The equation of state of the t–J model on the square lattice

Spin-½ electrons move on an infinite two-dimensional lattice, and the operators c are projected so that no site is doubly occupied. The bond vectors, in the lattice basis, are (1,0), (0,1). Each site has four bonds.

  H = Σ_bonds [−t T_ij + J(S_i·S_j − (1/4) n_i n_j)],

with T_ij = Σ_σ (c†_iσ c_jσ + h.c.), n_i = n_i↑ + n_i↓ and S_i the spin at i. Here t = 1 and J = 1. Let e(n) be the ground-state energy per site at n electrons per site. What do bounds on it prove about the chemical potential, the charge gap at n = 1/2 and phase separation?

Bounds are rounded outwards (lower ones down, upper ones up), the lines' intercepts down and trial values Φ up; a tiny safety margin can shift even round values. Percentages come from the printed numbers.

Lower bounds come from Anderson's argument. In a symmetry-averaged state equivalent terms have equal means, so one cell of H − μ Σ n_i has the same mean as any cluster operator h with the same total coefficient for each type of term. That mean is at least the lowest level of h over all particle numbers. The coefficients are optimized on the sites 01 10 11 12 21, and then on 01 02 03 10 11 12 13 21 22 23, there with T_ij and S_i·S_j allowed on further pairs, in 13 s a point. Sites are named by position, so 10 is the site at (1,0). Upper bounds are from mean-field states or strips in matrix-product states of bond dimension up to 64. The gap between the two is given relative to the energy that the upper bound gains over uncorrelated sites, filled at random.

At n = 1/2, with sites numbered from 1 as listed, the coefficients on five sites, at μ = −0.33, round to
  h = −2(T_13 + T_23 + T_34 + T_35)/4 + 2(S_1·S_3 + S_2·S_3 + S_3·S_4 + S_3·S_5)/4 − 0.5(n_1 n_3 + n_2 n_3 + n_3 n_4 + n_3 n_5)/4 − 0.19(n_1 + n_2 + n_4 + n_5)/4 + 0.52 n_3.
With 0, 1, 2, … electrons the lowest levels are about 0.00, −0.80, −1.286, −1.276, −1.285, −0.92. The proved minimum gives e ≥ −1.2865 − 0.33 × 0.5 ≥ −1.452.

The table's other lower bounds, including all those on 10 sites, come from separate certificates that are not shown. Unless stated otherwise, what follows uses the better lower bound in each row. Each certificate holds at every density, as a line of slope μ below e(n).
n | lower bound, 5 sites | lower bound, 10 sites | upper bound | uncorrelated sites | gap | the better bound's line
1/5 | −0.801 | −0.756 | −0.595 | −0.020 | 28% | −0.146 − 3.054n
1/4 | −0.955 | −0.868 | −0.703 | −0.031 | 25% | −0.356 − 2.05n
1/3 | −1.205 | −1.022 | −0.852 | −0.056 | 21% | −0.465 − 1.671n
1/2 | −1.452 | −1.241 | −1.032 | −0.125 | 23% | −0.791 − 0.901n
2/3 | −1.462 | −1.329 | −1.082 | −0.222 | 29% | −1.277 − 0.078n
3/4 | −1.432 | −1.312 | −1.109 | −0.281 | 25% | −1.561 + 0.331n
4/5 | −1.401 | −1.295 | −1.105 | −0.320 | 24% | −1.572 + 0.346n
Exactly, e(0) = 0.

Since e is convex, its slopes on either side of n lie between those of any chords to a lower and a higher density. The best chords give:
  n = 1/5: μ ≥ (−0.756 − 0)/0.2 ≥ −3.78 and μ ≤ (−1.032 + 0.756)/0.3 ≤ −0.92
  n = 1/4: μ ≥ (−0.868 − 0)/0.25 ≥ −3.48 and μ ≤ (−1.032 + 0.868)/0.25 ≤ −0.65
  n = 1/3: μ ≥ (−1.022 − 0)/(1/3) ≥ −3.07 and μ ≤ (−1.109 + 1.022)/(5/12) ≤ −0.20
  n = 1/2: μ ≥ (−1.241 + 0.703)/0.25 ≥ −2.16 and μ ≤ (−1.105 + 1.241)/0.3 ≤ 0.46
  n = 2/3: μ ≥ (−1.329 + 0.852)/(1/3) ≥ −1.44 and μ ≤ (−1.105 + 1.329)/(2/15) ≤ 1.68
  n = 3/4: μ ≥ (−1.312 + 0.852)/(5/12) ≥ −1.11 and μ ≤ (−1.105 + 1.312)/0.05 ≤ 4.14
  n = 4/5: μ ≥ (−1.295 + 1.032)/0.3 ≥ −0.88
The charge gap at n = 1/2, the jump of the slope, is at most 0.46 + 2.16 = 2.62. Chords cannot show that it is positive.

If two densities coexist, e is linear between them. That rules out these pairs, and any that enclose them:
  0 and 1/2: mixed with weights 3/5 and 2/5, they have energy at least −0.497, but e(1/5) ≤ −0.595;
  1/5 and 4/5: mixed with weights 1/2 and 1/2, they have energy at least −1.026, but e(1/2) ≤ −1.032.

At a given μ the density minimizes e − μn. A line a + sn and a trial value Φ of e − μn then require a + (s − μ)n ≤ Φ.
  At μ = −2.4 the state with n = 1/5 reaches −0.115, so n ≤ (−0.115 + 0.791)/(−0.901 + 2.4) ≤ 0.46.
  At μ = −1.7 the state with n = 1/3 reaches −0.285, so n ≥ (−0.285 + 0.146)/(−3.054 + 1.7) ≥ 0.10 and n ≤ (−0.285 + 1.277)/(−0.078 + 1.7) ≤ 0.62.
  At μ = −1 the state with n = 1/2 reaches −0.532, so n ≥ (−0.532 + 0.146)/(−3.054 + 1) ≥ 0.18 and n ≤ (−0.532 + 1.572)/(0.346 + 1) ≤ 0.78.
  At μ = −0.3 the state with n = 3/4 reaches −0.884, so n ≥ (−0.884 + 0.465)/(−1.671 + 0.3) ≥ 0.30.